Densest packings on the Cairo pentagonal lattice that avoid given separations

The infinite Cairo pentagonal lattice has sites (0,0), (4,4) of type A and (1,−3), (−3,−1), (3,1), (−1,3) of type B, repeated with periods (8,0) and (0,8), with metric R² = x² + y². Each site has an occupation n = 0 or 1. Pairs fall into symmetry classes, and no two particles may form a pair of an excluded class.

class | R² | example | pairs per site
1 | 8 | (5,−1) to (3,1), B–B | 1/3
2 | 10 | (0,0) to (3,1), A–B | 4/3
3 | 20 | (3,1) to (−1,3), B–B | 4/3
4 | 26 | (0,0) to (1,5), A–B | 4/3
5 | 32 | (0,0) to (4,4), A–A | 2/3
6 | 40 | (−3,−1) to (3,1), B–B | 2/3
7 | 52 | (1,−3) to (−5,1), B–B | 4/3
8 | 58 | (0,0) to (7,3), A–B | 4/3

Bound the greatest density θ of this hard-core gas, over all configurations, when the excluded classes are {1, 2, 3, 4, 5}, {1, 2, 3, 4, 5, 6}, {1, 2, 3, 4, 5, 6, 7} or {1, 2, 3, 4, 5, 6, 7, 8}.

An inequality that holds in every state of a small cluster can be averaged over all the cluster's symmetry images. That makes it a linear constraint on θ = ⟨n⟩ in any configuration, periodic or not. Below, a, b, c, … are the values on a cluster's sites, in order, and brackets give the classes of their pairs. In terms of the densities on each type of site, θ = (θ_A + 2θ_B)/3.

Excluding {1, 2, 3, 4, 5}.
On the pair a (5,−1), b (3,1) [types BB; excluded], ⟨(1−a)(1−b)⟩ = 1 − 2θ_B ≥ 0. Hence θ ≤ 2/3.
On (0,0), (4,4) [types AA; excluded], ⟨(1−a)(1−b)⟩ = 1 − 2θ_A ≥ 0. With the constraints so far, θ ≤ 1/2.
On the 5-site cluster a (0,0), b (3,1), c (−1,3), d (4,4), e (1,5) [types ABBAB; all pairs excluded], only one particle fits, so 1 − 2θ_A − 3θ_B ≥ 0. With the constraints so far, θ ≤ 2/9.
With particles only where y ≡ 1 mod 6 (18-site cell), θ = 2/9 is attained.

Excluding {1, 2, 3, 4, 5, 6}.
On the centred square a (1,−3), b (−3,−1), c (0,0), d (3,1), e (−1,3) [types BBABB; all pairs excluded], only one particle fits, so 1 − θ_A − 4θ_B ≥ 0. With the constraints so far, θ ≤ 1/5.
With particles only where y ≡ 0, 7, 13 mod 20 (30-site cell), θ = 1/5 is attained.

Excluding {1, 2, 3, 4, 5, 6, 7}.
On a (5,−1), b (0,0), c (3,1), d (−1,3), e (4,4), f (1,5) [types BABBAB; all pairs excluded], only one particle fits, so 1 − 2θ_A − 4θ_B ≥ 0. With the constraints so far, θ ≤ 1/6.
With particles only where x ≡ 5 mod 8 (6-site cell), θ = 1/6 is attained.

Excluding {1, 2, 3, 4, 5, 6, 7, 8}. The bound θ ≤ 1/6 still holds.
With the same packing, θ = 1/6 is attained.

excluded classes | sites in the largest cluster that the bound uses | upper bound | packing's density | gap relative to that density
{1, 2, 3, 4, 5} | 5 | 2/9 | 2/9 | 0
{1, 2, 3, 4, 5, 6} | 5 | 1/5 | 1/5 | 0
{1, 2, 3, 4, 5, 6, 7} | 6 | 1/6 | 1/6 | 0
{1, 2, 3, 4, 5, 6, 7, 8} | 6 | 1/6 | 1/6 | 0